A bound from hypervirial identities for a linear-plus-quartic potential on the line

(a) A particle on the line has H = −d²/dx² + V with V = x⁴/4 + |x|/2 (ħ²/2m = 1). E₀ is its lowest energy among odd states. Bound E₀ from below using only the relations between the moments of an eigenstate.
(b) As in (a), with V = x⁴/4 + 9|x|.

Bounds are rounded outwards (lower ones down, upper ones up). Gaps and percentages come from the rounded numbers as printed.

(a) Writing ψ = xf(|x|) makes f a radial function in 3 dimensions, with ∇²f = f″ + 2f′/x and weight x². Below, x stands for |x|.

In an eigenstate the commutator of H with xⁿ⁺¹ d/dx averages to zero. Eliminating f′² by the equation of motion leaves E⟨xⁿ⟩ = ⟨xⁿV + xⁿ⁺¹V′/(2n + 2)⟩ − (n(n − 1)/4)⟨xⁿ⁻²⟩. A combination of these reads E⟨w⟩ = ⟨wU⟩, and if its weight w(x) is positive then E ≥ inf U.

Here
  n = 1: E⟨x⟩ = ⟨x⁵/2 + 5x²/8⟩
  n = 2: E⟨x²⟩ = ⟨5x⁶/12 + 7x³/12 − 1/2⟩
  n = 3: E⟨x³⟩ = ⟨3x⁷/8 + 9x⁴/16 − 3x/2⟩
The weight w = x³ − 3x² + 7x/3 = x(x − 3/2)² + x/12 gives wU = 3x⁷/8 − 5x⁶/4 + 7x⁵/6 + 9x⁴/16 − 7x³/4 + 35x²/24 − 3x/2 + 3/2, and
  x(3x² − 9x + 7)(U − 4/3) = 9x⁷/8 − 15x⁶/4 + 7x⁵/2 + 27x⁴/16 − 37x³/4 + 131x²/8 − 83x/6 + 9/2 = (x − 4/3)²[(x − 1)²(9x³/8 + 3x²/2 + 11x/8 + 31/16) + (x − 3/4)² + x/64 + 1/32] + 71x³/576 + 7x²/32 ≥ 0
so E₀ ≥ 4/3 > 1.33.

Upper bound. The mean energy of any trial state is at least E₀. The state f = e^(−a²x²/2) has ⟨xⁿ⁺²⟩/⟨xⁿ⟩ = (n + 3)/(2a²) and ⟨x⟩ = 2/(√π·a), and kinetic energy 3a²/2. So ⟨H⟩ = 3a²/2 + 15/(16a⁴) + 1/(√π·a), which has a minimum near a = 1.07, and a = 11/10 gives E₀ ≤ 363/200 + 9375/14641 + 10/(11√π) < 2.97.

So 1.33 ≤ E₀ ≤ 2.97, a gap of 56% of the height above the bottom of the well. Numerically (uncertified) E₀ ≈ 2.940. On the same scale the lower bound misses it by 55%, and the upper by 1.0%.

(b) Here
  n = 1: E⟨x⟩ = ⟨x⁵/2 + 45x²/4⟩
  n = 2: E⟨x²⟩ = ⟨5x⁶/12 + 21x³/2 − 1/2⟩
  n = 3: E⟨x³⟩ = ⟨3x⁷/8 + 81x⁴/8 − 3x/2⟩
The weight w = x³ − 9x²/5 + 9x/10 = x(x − 9/10)² + 9x/100 gives wU = 3x⁷/8 − 3x⁶/4 + 9x⁵/20 + 81x⁴/8 − 189x³/10 + 81x²/8 − 3x/2 + 9/10, and
  x(10x² − 18x + 9)(U − 27/4) = 15x⁷/4 − 15x⁶/2 + 9x⁵/2 + 405x⁴/4 − 513x³/2 + 891x²/4 − 303x/4 + 9 = (x − 1)²[(5929/64)(x − 24/77)² + x²(x − 1)²(15x/4 + 4) + 2x⁴ + 2x³ + 103x²/64] + 3x⁶/2 ≥ 0
so E₀ ≥ 27/4 = 6.75.

Upper bound. The state f = e^(−a²x²/2) has ⟨xⁿ⁺²⟩/⟨xⁿ⟩ = (n + 3)/(2a²) and ⟨x⟩ = 2/(√π·a), and kinetic energy 3a²/2. So ⟨H⟩ = 3a²/2 + 15/(16a⁴) + 18/(√π·a), which has a minimum near a = 1.55, and a = 3/2 gives E₀ ≤ 27/8 + 5/27 + 12/√π = 769/216 + 12/√π < 10.331.

So 6.750 ≤ E₀ ≤ 10.331, a gap of 35% of the height above the bottom of the well. Numerically (uncertified) E₀ ≈ 10.3012. On the same scale the lower bound misses it by 34%, and the upper by 0.29%.